Diamagnetism and the Landau bound combined

(a) A particle in the plane has H = Π² + V, where Π = p − A and ħ = 2m = 1. The field curl A is B = 3r² + 4, and V = r²/2. Enclose its lowest energy E₀ over all angular momenta.
(b) As in (a), with V = 2r².

Bounds are rounded outwards (lower ones down, upper ones up). Gaps and percentages come from the rounded numbers as printed.

(a) As [Π₁, Π₂] = iB, Π² − B is a square. By the diamagnetic inequality also Π² ≥ div W − W² for any radial field W, with div W = W′ + W/r. Mixing them in shares θ and 1 − θ gives H ≥ U = V + θB + (1 − θ)(div W − W²).

θ = 1 has U = 7r²/2 + 4, and so E₀ ≥ 4.

θ = 0 with W = 2r/3 has
  U = r²/2 + (4/3 − 4r²/9) = r²/18 + 4/3
  U − 4/3 = r²/18 ≥ 0
so E₀ ≥ 4/3 > 1.333.

θ = 9/10 with W = 11r/2 has
  U = r²/2 + (9/10)(3r² + 4) + (1/10)(11 − 121r²/4) = 7r²/40 + 47/10
  U − 47/10 = 7r²/40 ≥ 0
so E₀ ≥ 47/10 = 4.7.

Upper bound. Take A azimuthal, of size 3r³/4 + 2r. Radial states see the potential 9r⁶/16 + 3r⁴ + 9r²/2. The state ψ = e^(−ar²/2) has ⟨rⁿ⁺²⟩/⟨rⁿ⟩ = (n + 2)/(2a), and kinetic energy a. So ⟨H⟩ = a + 27/(8a³) + 6/a² + 9/(2a), which has a minimum near a = 3.08, and a = 3 gives E₀ ≤ 3 + 1/8 + 2/3 + 3/2 = 127/24 < 5.292.

So 4.700 ≤ E₀ ≤ 5.292, a gap of 12% of ⟨Π²⟩ (5.09). Numerically (uncertified) E₀ ≈ 5.2598. On the same scale the lower bounds 4.000, 1.333 and 4.700 miss it by 25%, 77% and 11%, and the upper by 0.63%.

(b) θ = 1 has U = 5r² + 4, and so E₀ ≥ 4.

θ = 0 with W = 4r/3 has
  U = 2r² + (8/3 − 16r²/9) = 2r²/9 + 8/3
  U − 8/3 = 2r²/9 ≥ 0
so E₀ ≥ 8/3 > 2.666.

θ = 3/4 with W = 4r has
  U = 2r² + (3/4)(3r² + 4) + (1/4)(8 − 16r²) = r²/4 + 5
  U − 5 = r²/4 ≥ 0
so E₀ ≥ 5.

Upper bound. Take A azimuthal, of size 3r³/4 + 2r. Radial states see the potential 9r⁶/16 + 3r⁴ + 6r². The state ψ = e^(−ar²/2) has ⟨rⁿ⁺²⟩/⟨rⁿ⟩ = (n + 2)/(2a), and kinetic energy a. So ⟨H⟩ = a + 27/(8a³) + 6/a² + 6/a, which has a minimum near a = 3.26, and a = 7/2 gives E₀ ≤ 7/2 + 27/343 + 24/49 + 12/7 = 3967/686 < 5.783.

So 5.000 ≤ E₀ ≤ 5.783, a gap of 15% of ⟨Π²⟩ (5.12). Numerically (uncertified) E₀ ≈ 5.7407. On the same scale the lower bounds 4.000, 2.666 and 5.000 miss it by 34%, 60% and 14%, and the upper by 0.83%.